Boundary terms in a cluster bound for the extended Hubbard model on the diamond chain at n = 1

Spin-½ electrons move on an infinite one-dimensional lattice with sites A, B and C in each cell. Each cell's bonds, with the far end's cell offset in brackets, are A–B, A–C, B–A(1), C–A(1). Coordination numbers are 4 for A, and 2 for B and C.

  H = Σ_bonds [−t T_ij + V q_i q_j] + Σ_sites (U/2) q_i²,

with T_ij = Σ_σ (c†_iσ c_jσ + h.c.) and q_i = n_i − 1. Here t = 1, V = 2 and U = 8. There is n = 1 electron per site, and e is the ground-state energy per site.

Take the cluster A0 B0 C0 A1 B1, with sites numbered 1 to 5 in that order. Sites are named by position, so B1 is site B of cell 1. Which equalities between the means of equivalent operators raise its lower bound on e most, once the weights of H's own terms are optimized?

Bounds are rounded outwards (lower ones down, upper ones up). Gaps and percentages come from the printed numbers.

Averaging a ground state over the lattice's symmetries keeps its energy and gives equivalent terms equal means. The equivalent sites are B ~ C. So if a cluster operator h has the same total coefficient, for each type of term, as one cell of H, then 3e = ⟨h⟩, which is at least the lowest level λ of h over all sectors of particle number and Sᶻ. Particle–hole symmetry makes a chemical potential unnecessary. A cluster's means refer to the lowest state of h, or to a mixture if there are several. The cluster has the bonds 12 13 24 34 45. Equal weights give
  h = −0.8(T_12 + T_13 + T_24 + T_34 + T_45) + 2(q_1² + q_4²) + (8/3)(q_2² + q_3² + q_5²) + 1.6(q_1 q_2 + q_1 q_3 + q_2 q_4 + q_3 q_4 + q_4 q_5),
and e ≥ −0.6981. The largest sector has 100 states. Some of the means that should agree are (uncertified)
  q_1² 0.182, q_4² 0.218;
  T_12 0.915, T_13 0.915, T_24 0.589, T_34 0.589, T_45 1.206;
  q_1 q_2 −0.085, q_1 q_3 −0.085, q_2 q_4 −0.049, q_3 q_4 −0.049, q_4 q_5 −0.123.
The optimized weights round to
  h = −1.51(T_12 + T_13)/2 − 1.98(T_24 + T_34)/2 − 0.51 T_45 + 0.52 q_1² + 3.48 q_4² + 8.07(q_2² + q_3²)/2 − 0.07 q_5² + 2.04(q_1 q_2 + q_1 q_3)/2 + 5.85(q_2 q_4 + q_3 q_4)/2 + 0.11 q_4 q_5.
With 0, 1, 2, … electrons the lowest levels are about 20.00, 9.65, 2.61, −1.02, −1.815, −1.815, −1.815, −1.02, 2.61, 9.65, 20.00. The proved minimum gives e ≥ −1.8152/3 ≥ −0.6051. A separate certificate, not shown, has less rounded coefficients, and its own minimum over all particle numbers gives −0.6050.

Upper bounds come from trial states. Uncorrelated sites, filled at random so as to minimize just the on-site terms, have energy 0. A Hartree–Fock state (local spins up to 0.46, a net spin of 0.17 per site) gives e ≤ −0.4026. Matrix-product states of bond dimension 16 and 40 give e ≤ −0.4574 and −0.4580, the last with Sᶻ = 1/2 per cell. A gap is the distance from a lower bound to −0.4580, relative to the energy 0.4580 gained over the uncorrelated sites.

If operators F and G are equivalent in the lattice, a multiple of F − G may be added to h, and the best one forces ⟨F⟩ = ⟨G⟩. We write S_i for the spin at i, P_ij = c†_i↑ c†_i↓ c_j↓ c_j↑ + h.c., X_ij = Σ_σ (c†_iσ c_jσ + h.c.)(n_i,−σ − ½), Y_ij = Σ_σ (c†_iσ c_jσ + h.c.)(n_i,−σ − n_j,−σ)² and S_ij = ½ c†_i σ c_j + h.c. (σ being the Pauli matrices). For the five types of operator whose means disagree most, among simple ones on up to three orbitals, imposing just the most violated relation gives
  S_4·S_5 − S_1·S_3, with mean 0.077: e ≥ −0.6005;
  Y_13 − Y_45, with mean 0.055: e ≥ −0.5963;
  S_1·S_23 − S_4·S_23, with mean 0.042: e ≥ −0.6035;
  X_41 − X_14, with mean 0.017: e ≥ −0.6023;
  X_35 − X_53, with mean 0.007: e ≥ −0.6048.
Each step below makes such trials and keeps the best, reoptimizing all coefficients. An arrow is a translation, and ~ another symmetry.
step | F | G | their sites | ⟨F⟩, ⟨G⟩ before | both after | lower bound | its rise as a share of the starting gap
1 | Y_13 | Y_45 | A0 C0 ~ A1 B1 | 0.718, 0.663 | 0.682 | −0.5963 | 5.9%
2 | Y_12 | Y_13 | A0 B0 ~ A0 C0 | 0.713, 0.682 | 0.689 | −0.5929 | 2.3%
3 | Y_24 | Y_45 | B0 A1 ~ A1 B1 | 0.696, 0.689 | 0.691 | −0.5927 | 0.1%
4 | X_25 | X_52 | B0 B1 ~ B1 B0 | 0.003, −0.005 | −0.001 | −0.5920 | 0.5%
5 | S_2·S_4 | S_1·S_3 | B0 A1 ~ A0 C0 | −0.322, −0.336 | −0.326 | −0.5918 | 0.1%
6 | q_5² S_2·S_4 | q_2² S_4·S_5 | B1 B0 A1 ~ B0 A1 B1 | −0.027, −0.033 | −0.032 | −0.5914 | 0.3%
7 | q_5² S_3·S_4 | q_3² S_4·S_5 | B1 C0 A1 ~ C0 A1 B1 | −0.019, −0.032 | −0.027 | −0.5876 | 2.6%
8 | S_1·S_23 | S_4·S_23 | A0 B0 C0 ~ A1 B0 C0 | 0.005, −0.012 | −0.004 | −0.5872 | 0.3%
9 | Y_34 | Y_12 | C0 A1 ~ A0 B0 | 0.696, 0.684 | 0.686 | −0.5859 | 0.9%
10 | P_12 | P_45 | A0 B0 → A1 B1 | 0.058, 0.055 | 0.056 | −0.5855 | 0.3%
11 | X_35 | X_53 | C0 B1 ~ B1 C0 | 0.004, −0.002 | −0.0002 | −0.5852 | 0.2%
12 | q_4² S_1·S_3 | q_1² S_3·S_4 | A1 A0 C0 ~ A0 C0 A1 | −0.042, −0.046 | −0.044 | −0.5850 | 0.1%

At step 7 the largest mismatch, 0.013 between q_3² T_45 and q_5² T_34, would have gained 0.0008, against 0.0038 for the one kept.

Optimizing the weights of H's terms imposes 11 relations and gives −0.6050. Whole families, with R_kij = c†_k↑ c†_k↓ (c_i↓ c_j↑ + c_j↓ c_i↑) + h.c., add to that:
family | more relations | lower bound | share of that gap closed
+ Y_ij | 4 | −0.5926 | 8.4%
+ S_i·S_j | 4 | −0.5980 | 4.8%
+ X_ij | 4 | −0.6023 | 1.8%
+ q_k² S_i·S_j | 10 | −0.6024 | 1.8%
+ P_ij | 4 | −0.6025 | 1.7%
+ q_k² T_ij | 8 | −0.6026 | 1.6%
+ S_k·S_ij | 2 | −0.6035 | 1.0%
+ q_i² q_j² | 4 | −0.6048 | 0.1%
+ the families on up to two orbitals together | 20 | −0.5865 | 13%
+ the families on up to three orbitals together | 44 | −0.5817 | 16%
The single families' largest mismatches at the optimized weights are Y_12 0.718 against Y_45 0.663; S_4·S_5 −0.292 against S_1·S_2 −0.369; X_41 0.070 against X_14 0.053; q_2² S_3·S_4 −0.025 against q_2² S_1·S_3 −0.032; P_24 0.058 against P_45 0.053; q_2² T_34 0.037 against q_2² T_13 0.031; S_1·S_23 0.054 against S_4·S_23 0.012; q_1² q_2² 0.068 against q_2² q_4² 0.067.
The families R_kij and q_k T_ij, with four relations in all, gain next to nothing alone and have no row. The last row took 2 s from a warm start, and the twelve chosen relations reach 86% of its gain over their starting point.

The gap 0.1237 of the best bound splits among the terms of H by the difference of their uncertified means:
term | coefficient per site | mean in the bound | in the best trial state | part of the gap
q_i² on A | 4/3 | 0.1765 | 0.1591 | −0.023
q_i² on B and C | 8/3 | 0.1230 | 0.0856 | −0.100
T_ij | −4/3 | 0.7384 | 0.5955 | 0.191
q_i q_j | 8/3 | −0.0601 | −0.0391 | 0.056

Result: −0.5817 ≤ e ≤ −0.4580, a gap of 27%. The lower bound comes from adding the families on up to three orbitals together, by a separate certificate that is not shown. The best mean-field energy found, −0.4026, is too high by 0.0554 to 0.1791.